Raising a 2-RDM bound without knowing the answer: 6 electrons in 6 orbitals of germene

Germene (CH₄Ge, SMILES C=[GeH2]). Bond lengths in Å: C–Ge 1.80; C–H3 1.08; Ge–H5 1.50. We keep 6 electrons in 6 atom-centred combinations of RHF/def2-SVP orbitals, and freeze the other 36. They are 1 = sp(C→H3), 2 = s(H3), 3 = sp(Ge→H5), 4 = s(H5), 5 = p(C), 6 = p(Ge).

H = Σ h_pq E_pq + ½ Σ (pq|rs)(E_pq E_rs − δ_qr E_ps), where E_pq = a_p†a_q + b_p†b_q, and a and b annihilate up and down electrons. Our bounds are for this finite model, defined by these rounded integrals, with h_pq = h_qp, (pq|rs) = (qp|rs) = (rs|pq) and all others zero. Repulsion integrals under 2 were replaced by their mean field. All energies are in millihartree.
h11 = −2178, h22 = −1785, h33 = −1655, h44 = −1680, h55 = −1964, h66 = −1530, h12 = −428, h13 = −9, h14 = 1, h15 = −12, h16 = −9, h23 = 22, h24 = −16, h25 = 15, h26 = −11, h34 = −314, h35 = 6, h36 = 39, h45 = 2, h46 = −13, h56 = −61
(11|11) = 805, (11|22) = 503, (11|33) = 233, (11|44) = 181, (11|55) = 586, (11|66) = 241, (22|22) = 805, (22|33) = 190, (22|44) = 161, (22|55) = 369, (22|66) = 191, (33|33) = 460, (33|44) = 389, (33|55) = 236, (33|66) = 349, (44|44) = 774, (44|55) = 182, (44|66) = 267, (55|55) = 579, (55|66) = 251, (66|66) = 368
(12|12) = 16, (13|13) = 2, (15|15) = 61, (16|16) = 2, (25|25) = 5, (34|34) = 14, (35|35) = 2, (36|36) = 39, (46|46) = 3, (56|56) = 6
(11|12) = 3, (11|13) = −15, (11|14) = 13, (11|15) = 3, (11|16) = 5, (11|23) = −4, (11|26) = 2, (11|34) = −8, (11|35) = −4, (11|36) = 4, (11|45) = 3, (11|46) = −2, (11|56) = −18, (22|12) = 25, (22|13) = −8, (22|14) = 7, (22|16) = 4, (22|23) = −6, (22|25) = −12, (22|34) = −2, (22|35) = −2, (22|45) = 2, (22|56) = −3, (33|13) = −4, (33|15) = −3, (33|34) = 24, (33|35) = −4, (33|36) = −10, (33|46) = 3, (33|56) = −7, (44|13) = −5, (44|14) = 3, (44|23) = 2, (44|34) = 18, (44|35) = −5, (44|36) = −4, (44|45) = 4, (44|46) = 12, (44|56) = −7, (55|12) = −12, (55|13) = −6, (55|14) = 7, (55|15) = 9, (55|23) = −3, (55|25) = 4, (55|26) = 2, (55|34) = −8, (55|35) = −4, (55|36) = 7, (55|46) = −2, (55|56) = −10, (66|12) = −2, (66|15) = −6, (66|36) = −12, (66|46) = −3, (66|56) = −2
(12|25) = −2, (13|15) = −2, (15|16) = −6, (15|25) = 2, (15|35) = −3, (15|36) = 3, (34|46) = 2, (35|36) = −4

We want a good lower bound on the energy E of the lowest singlet, and will compare with a trial state only at the end. The variational 2-RDM (two-electron reduced density matrix) lower bound, or bootstrap, is a semidefinite program. Its unknowns are the one- and two-body moments (expectation values), and it minimizes ⟨H⟩ under conditions that the true state meets. The moments that it finds, the minimizer, need not be those of any state. They can be taken real, and averaged over spin rotations. We start with the sum rules ⟨N⟩ = 6, ⟨E_pq N⟩ = 6⟨E_pq⟩ and ⟨S²⟩ = 0, and with ⟨O†O⟩ ≥ 0 for every O that removes two electrons (the P condition), adds two (Q) or moves one (G). At each step we try further conditions, going on to larger ones, up to a limit, if none gains much. We shortlist them by their results, and from that list keep the cheapest that gains at least two thirds as much as the best.

For orbital 1, say, α1 = a1†a1, β1 = b1†b1, α1′ = 1 − α1, n1 = E11, q1 = n1 − 1, S1 is its spin, and s1 projects on single occupation. Numbers are computed in floating point unless they are called proved. Proved bounds are rounded outwards. Unproved energies and gains can be off by 1 in their last digit, as we round them so that they add up. Working uses the printed numbers, an expectation value given without working uses the unrounded moments, and a 0 may be a small number rounded.

Step 1. P, Q and G give −7858.589. We show a few of the moments, rounded, in units of 10⁻⁴.
moment | meaning | minimizer
q2 | excess electrons in s(H3) | −1198
q1 | excess electrons in sp(C→H3) | 1191
q4 | excess electrons in s(H5) | 859
q1q2 | excess electrons in sp(C→H3) times excess electrons in s(H3) | −4174
q3q4 | excess electrons in sp(Ge→H5) times excess electrons in s(H5) | −4107
q5q6 | excess electrons in p(C) times excess electrons in p(Ge) | −2645
S5·S6 | spin correlation of p(C) and p(Ge) | −5492
S3·S4 | spin correlation of sp(Ge→H5) and s(H5) | −4395
S1·S2 | spin correlation of sp(C→H3) and s(H3) | −4358
E43 | an electron from sp(Ge→H5) to s(H5) | 9763
E21 | an electron from sp(C→H3) to s(H3) | 9728
E65 | an electron from p(C) to p(Ge) | 8659

Erdahl's T1 condition is ⟨O†O + OO†⟩ ≥ 0 for any sum O of products of three annihilators. The three-body terms cancel. T2 is like T1, but for products of a creator followed by two annihilators. The negative eigenvalues of the whole T1 matrix, over spin orbitals, add up to −1048 in those units, with most weight on products of the orbitals 126 (8%), 125 (7%), 345 (7%) and 346 (6%). Those of T2 add up to −5773, led by 6†56 (3%), 5†56 (3%), 5†12 (2%) and 2†12 (2%).

To find the numbered tests, we scan thousands of simple inequalities at the minimizer, and pick a few that it breaks, favouring short ones with a large estimated gain.

(1) This tests the amplitude for moving two electrons from s(H3) and p(C) to sp(C→H3) and p(Ge) with the T2 operators u = a6†a1a2, v = b6†a1b2 and w = b5†a1b1, writing (u,v) for ⟨u†v + vu†⟩.
(u,u) = ⟨α1α2α6′ + α1′α2′α6⟩ = ⟨α6 + α1α2 − α1α6 − α2α6⟩ = 4607 + 2 − 2550 − 2058 = 1
(v,v) = ⟨α1β2β6′ + α1′β2′β6⟩ = ⟨β6 + α1β2 − α1β6 − β2β6⟩ = 4607 + 2907 − 2730 − 2058 = 2726
(w,w) = ⟨α1β1β5′ + α1′β1′β5⟩ = ⟨β5 + α1β1 − α1β5 − β1β5⟩ = 5395 + 2687 − 2866 − 3045 = 2171
(u,v) = ⟨a2†b6†b2a6⟩ = −177
(u,w) = ⟨a6†b1†b5a2⟩ = 93
(v,w) = ⟨−b1†b6†b5b2⟩ = −2207
For O = 20u + 3v + 2w, (O,O) = 400(1) + 9(2726) + 4(2171) + 120(−177) + 80(93) + 12(−2207) = −6666, which is impossible.

(2) X = β3 + β4 + β6 − α1 − α2 takes integer values, so X(X − 1) ≥ 0.
⟨½X(X − 1)⟩ = ⟨α1 + α2 + α1α2 − α1β3 − α1β4 − α1β6 − α2β3 − α2β4 − α2β6 + β3β4 + β3β6 + β4β6⟩ = 5595 + 4401 + 2 − 2532 − 3063 − 2730 − 2038 − 2364 − 1880 + 9 + 2155 + 2442 = −3, which is impossible.

T2′ extends T2 by letting each of its two squares add its own single annihilators, on any of the same orbitals, to O. Braces limit O to some orbitals. Three sets in braces give the orbitals for each of O's three factors. Doublet or quartet limits O to that spin. We can ask that a few orbitals have a positive reduced density matrix, with only the electron numbers and spins that the other orbitals can complete. Its higher moments are new unknowns, shared with any other condition on those orbitals.
A condition's cost is its number of Lagrange multipliers: one for an equation or inequality, and r(r + 1)/2 for each spin block with r rows, which makes 2034 for P, Q and G. Its least eigenvalue is that of its matrix at the current minimizer, in the moments' units, with a row for each distinct product of operators. Its gain is the rise in the bound when we add it and solve again. A density matrix has a row for each allowed state. Higher moments are chosen to make the least eigenvalue as large as possible, even where kept conditions share them.
To search for good orbitals for a type of condition, we estimate the gains of many choices, solve with up to three of the most promising, and list the best. Other candidates may just take the orbitals of a numbered test. In all we solve with 16 conditions, and list 8.
condition | cost | least eigenvalue | gain
(1) alone | 1 | – | 0.222
(2) alone | 1 | – | 0.084
(1) with any coefficients | 6 | −16 | 0.258
quartet T2 on {1,2,6} | 45 | −8.7 | 0.337
density matrix of {1,2,6} | 105 | −2.4 | 0.973
T1 on {2,6}{5,6}{1,3,5} | 218 | −27 | 1.240
T1 on {1,2,5,6} | 220 | −29 | 1.120
T2′ on {1,2,5,6}†{2}{1,2} | 220 | −26 | 0.456
We keep the density matrix of {1,2,6}, and the bound rises to −7857.616.

Step 2. From here on we mostly pick moments that have changed a lot, or that a test below depends on.
moment | meaning | last minimizer | minimizer
s6 | p(Ge) singly occupied | 7339 | 7322
S1·S5 | spin correlation of sp(C→H3) and p(C) | 268 | 208
S2·S6 | spin correlation of s(H3) and p(Ge) | 266 | 198
S3·S6 | spin correlation of sp(Ge→H5) and p(Ge) | 219 | 227
E21 | an electron from sp(C→H3) to s(H3) | 9728 | 9737

The negative eigenvalues of T1 add up to −884, led by 345 (9%), 346 (8%), 126 (8%) and 356 (6%). Those of T2 add up to −4149, led by 6†56 (3%), 6†34 (3%), 5†56 (3%) and 5†34 (3%).

(3) This tests the spins and occupations of sp(Ge→H5), p(C) and p(Ge) with the T2 operators u = b6†a5a6, v = b1†a1a5 and w = b3†a3a5.
(u,u) = ⟨α5α6β6′ + α5′α6′β6⟩ = ⟨β6 + α5α6 − α5β6 − α6β6⟩ = 4605 + 14 − 3666 − 944 = 9
(v,v) = ⟨α1β1′α5 + α1′β1α5′⟩ = ⟨β1 − α1β1 + α1α5 − β1α5⟩ = 5596 − 2710 + 3023 − 2884 = 3025
(w,w) = ⟨α3β3′α5 + α3′β3α5′⟩ = ⟨β3 − α3β3 + α3α5 − β3α5⟩ = 4573 − 1635 + 2408 − 2563 = 2783
(u,v) = ⟨a1†b6†b1a6⟩ = 143
(u,w) = ⟨a3†b6†b3a6⟩ = −151
(v,w) = ⟨−a1†b3†b1a3⟩ = −1
For O = 20u − v + w, (O,O) = 400(9) + 3025 + 2783 − 40(143) + 40(−151) − 2(−1) = −2350, which is impossible.

(4) This tests the amplitude for moving an electron from sp(Ge→H5) to p(Ge) with the T1 operators u = a3a4b6, v = b3a4a6 and w = a4a6b6.
(u,u) = ⟨α3α4β6 + α3′α4′β6′⟩ = ⟨1 − α3 − α4 − β6 + α3α4 + α3β6 + α4β6⟩ = 1
(v,v) = ⟨β3α4α6 + β3′α4′α6′⟩ = ⟨1 − β3 − α4 − α6 + β3α4 + β3α6 + α4α6⟩ = 2781
(w,w) = ⟨α4α6β6 + α4′α6′β6′⟩ = ⟨1 − α4 − α6 − β6 + α4α6 + α4β6 + α6β6⟩ = 1334
(u,v) = ⟨−a3†b6†b3a6⟩ = 151
(u,w) = ⟨a6†a3 − a6†a3α4 − a6†a3β6⟩ = −66
(v,w) = ⟨−b6†b3 + b6†b3α4 + b6†b3α6⟩ = 29
For O = 19u − v + w, (O,O) = 361(1) + 2781 + 1334 − 38(151) + 38(−66) − 2(29) = −3828, which is impossible.

We solve with 19 conditions, and list 10.
condition | cost | least eigenvalue | gain
(3) with any coefficients | 6 | −5.8 | 0.031
T1 on {4}{6}{3,6} | 7 | −16 | 0.215
density matrix of {3,4,6} | 105 | −2.0 | 0.542
(4) for every choice of orbitals | 120 | – | 0.209
T2 on {1,3,6}†{5}{1,3,6} | 216 | −12 | 0.103
T1 on {2,6}{5,6}{1,3,5} | 218 | −18 | 0.449
T1 on {3,4,5,6} | 220 | −30 | 0.543
quartet T2 on {3,4,5,6} | 300 | −22 | 0.514
T2′ on {3,4,6}†{3,6}{4,6} | 423 | −18 | 0.334
T1 on {4,5}{5,6}{1,2,3,4,5} | 433 | −32 | 0.947
We keep T1 on {4,5}{5,6}{1,2,3,4,5}, and the bound rises to −7856.669.

Step 3.
moment | meaning | last minimizer | minimizer
S3·S5 | spin correlation of sp(Ge→H5) and p(C) | −232 | −179
S3·S6 | spin correlation of sp(Ge→H5) and p(Ge) | 227 | 168
S4·S5 | spin correlation of s(H5) and p(C) | 212 | 156
E43 | an electron from sp(Ge→H5) to s(H5) | 9758 | 9764
E65 | an electron from p(C) to p(Ge) | 8669 | 8685

The negative eigenvalues of T1 add up to −646, led by 134 (6%), 126 (5%), 156 (5%) and 356 (5%). Those of T2 add up to −2896, led by 2†12 (3%), 3†34 (3%), 1†12 (2%) and 4†34 (2%).

We solve with 20 conditions, and list 9.
condition | cost | least eigenvalue | gain
T1 on {3,4,5,6} | 220 | −6.8 | 0.064
quartet T2 on {1,2,5,6} | 300 | −10 | 0.129
T2′ on {1,5,6}†{1,2,5}{1,2,5} | 675 | −9.4 | 0.150
density matrix of {1,2,5,6} | 860 | −0.41 | 0.372
T1 on {1,2,3,5,6} | 875 | −16 | 0.421
density matrices of {1,2,5,6} and {2,3,5,6} | 1720 | −0.41 | 0.590
T2 on {1,2,3,5,6}†{1,2}{1,2,5,6} | 2155 | −15 | 0.310
all of T1 | 2695 | −24 | 0.781
T2′ on {1,2,3,4,5,6}†{3,4,6}{3,5,6} | 5322 | −33 | 0.324
The last addition has cut the gain of T1 on {3,4,5,6} from 0.543 to 0.064. We keep the density matrices of {1,2,5,6} and {2,3,5,6}, and the bound rises to −7856.079.

Step 4.
moment | meaning | last minimizer | minimizer
S1·S4 | spin correlation of sp(C→H3) and s(H5) | −28 | −9
S2·S3 | spin correlation of s(H3) and sp(Ge→H5) | −29 | −10
S2·S4 | spin correlation of s(H3) and s(H5) | 26 | 7
E21 | an electron from sp(C→H3) to s(H3) | 9738 | 9743
E43 | an electron from sp(Ge→H5) to s(H5) | 9764 | 9768

The negative eigenvalues of T1 add up to −780, led by 134 (7%), 123 (7%), 124 (6%) and 234 (5%). Those of T2 add up to −3202, led by 3†34 (2%), 4†34 (2%), 2†12 (2%) and 1†56 (2%).

We solve with 6 conditions, and list 5.
condition | cost | least eigenvalue | gain
density matrix of {1,2,3,4} | 860 | −2.4 | 0.153
all of T1 | 2695 | −28 | 0.260
T2 on {1,2,3,5,6}†{2,3,4,5,6}{1,2,3,4,5,6} | 18250 | −48 | 0.361
all of T2 | 27531 | −79 | 0.444
all of T2′ | 30201 | −116 | 0.444
We keep T2 on {1,2,3,5,6}†{2,3,4,5,6}{1,2,3,4,5,6}, and the bound rises to −7855.718.

We stop here, as the conditions have grown too costly.

How much is still missing? The bound has risen by 2.871, while the sum of T2's negative eigenvalues, in units of 10⁻⁴, has gone from −5773 to −17. But that sum can't see what T2 itself misses, so a small one doesn't mean a small gap. To know, we need an upper bound.
A configuration lists the number of electrons in each orbital. The upper bound comes from a trial state, here the lowest singlet eigenvector, at −7855.623. Its main configurations, with their weights rounded down, are 111111 24.7%, 201111 11.6%, 110211 10.5%, 112011 6.9%, 021111 6.4%, 111120 5.8%. So the gap was 2.966 and is now 0.095, with 97% of it closed.

These four additions cost 20508. Leaving out each addition in turn would lose 0.000, 0.012, 0.044 and 0.361. So the density matrix of {1,2,6} could now be dropped. For comparison, P, Q and G would leave 0.265 with all of T1 at a cost of 2695, or 0.023 with all of T2′ at a cost of 30201.

For the conditions that we kept, the Lagrange multipliers write H as a constant plus terms with nonnegative expectation values (a sum-of-squares certificate, too long to print). Rounding them and the trial state, checking in exact arithmetic and rounding the result outwards proves −7855.718 ≤ E ≤ −7855.622.
Evaluating the certificate in the trial state shows where the remaining gap is, rounded so as to add up: 0.004 in P, 0.002 in Q, 0.020 in G, 0.004 in T1 on {4,5}{5,6}{1,2,3,4,5}, 0.011 in the density matrices of {1,2,5,6} and {2,3,5,6} and 0.054 in T2 on {1,2,3,5,6}†{2,3,4,5,6}{1,2,3,4,5,6}. The other condition has under 0.001.